Rydberg blockade on a 7-site patch of the triangular lattice, at detuning Δ = 1

7 atoms sit on a triangular grid of spacing 1 (dots are empty):
   1   2   .
 3   4   5   6
   7   .   .
A radius of 1.3 blockades 10 pairs: 1–2, 1–3, 1–4, 2–4, 2–5, 3–4, 3–7, 4–5, 4–7, 5–6. No such pair may be doubly excited. In units of half the Rabi frequency, H = −Σ σˣᵢ − Δk on the allowed configurations, where k counts excited atoms and Δ = 1. Bound the lowest energy E₀.

Bounds, including those on Hψ/ψ, ⟨k⟩ and the cliques' levels, are rounded outwards (lower ones down, upper ones up). Widths come from the printed bounds.

Keeping the blockade only inside the cliques {1,2,4}, {3,7}, {5,6} enlarges the space, which can only lower the energy. Each clique is then a superatom whose drive grows as √size, with lowest level −(1 + √(1 + 4×3))/2 > −2.303 and −(1 + √(1 + 4×2))/2 = −2, so E₀ ≥ −2.303 − 2×2 = −6.303.

Off-diagonal elements are ≤ 0, so E₀ ≥ min Hψ/ψ for any ψ > 0 (Barta). The N(k) configurations with k excitations leave at most F(k) atoms free to be excited. Take ψ = 0.86ᵏ. Then Hψ/ψ (last column) is lowest for an excited set that leaves the most free:
k | N | such a set | its free atoms | F | −k/0.86 − k − 0.86F ≥
0 | 1 | {} | {1…7} | 7 | −6.02
1 | 7 | {6} | {1,2,3,4,7} | 5 | −6.47
2 | 11 | {1,7} | {5,6} | 2 | −6.05
3 | 4 | {1,5,7} | {} | 0 | −6.49
So this ψ gives E₀ ≥ −6.49. From above, ψ = 1ᵏ weights the rows by N×1ᵏ ≈ 1, 7, 11, 4. The unrounded weights give ⟨k⟩ ≥ 1.782, so E₀ ≤ −(1 + 2/1)⟨k⟩ ≤ −5.34.

Now let ψ be any function of k. Barta gives E₀ ≥ −6.26 if every ratio r(k) = ψ(k+1)/ψ(k) has F(k)r(k) ≤ 6.26 − k − k/r(k−1). Rounding each down:
  r(0) = 6.26/7 → 0.894
  r(1) = (6.26 − 1 − 1/0.894)/5 → 0.828
  r(2) = (6.26 − 2 − 2/0.828)/2 → 0.922
and finally 6.26 − 3 − 3/0.922 ≈ 0.0062 ≥ 0. This is a tridiagonal eigenproblem with squared off-diagonals (k+1)F(k) = 7, 10, 6. Rayleigh's upper bound replaces F(k) by its mean (k+1)N(k+1)/N(k), giving 7, 2²×11/7 ≈ 6.29, 3²×4/11 ≈ 3.27.

Or each excited atom brings its own factor:
atoms | neighbours | factor | true occupation ≈
6 | 6: {5} | 1.01 | 0.56
7 | 7: {3,4} | 0.96 | 0.52
1 | 1: {2,3,4} | 0.96 | 0.30
2 | 2: {1,4,5} | 0.94 | 0.31
3 | 3: {1,4,7} | 0.94 | 0.13
5 | 5: {2,4,6} | 0.97 | 0.12
4 | 4: {1,2,3,5,7} | 0.32 | 0.01
Of the 23 configurations, none is worse than the first of these three:
  {2,3,6} excited, none free: −3 − 2/0.94 − 1/1.01 ≥ −6.118
  {4,6} excited, none free: −2 − 1/0.32 − 1/1.01 ≥ −6.116
  {1,5,7} excited, none free: −3 − 2/0.96 − 1/0.97 ≥ −6.115
So E₀ ≥ −6.118, against −6.49 with one factor.

Barta's and Rayleigh's bounds, each optimized separately, with parameters counted after symmetry and widths relative to the 2.6216 that driving provably gains below −3:
  ψ(k), from the two tridiagonal eigenvalues (3 parameters): [−6.2578, −5.3953], 33%
  a factor per excited atom (7 parameters): [−6.1106, −5.5887], 20%
  × a function of k (9 parameters): [−5.9532, −5.5950], 14%
  × a factor per free atom (14 parameters): [−5.6788, −5.6196], 2.3%
  × pair factors at distance 2 in the blockade graph (18 parameters): [−5.6614, −5.6207], 1.6%
  eigenvector (all 23 configurations): [−5.6217, −5.6216]

Eigenvectors also give E₀ ≥ −5.1554 at Δ = 0.75 and −6.1244 at 1.25. By concavity in Δ, the ground state's ⟨k⟩ lies between 4(5.6216 − 5.1554) = 1.8648 and 4(6.1244 − 5.6216) = 2.0112.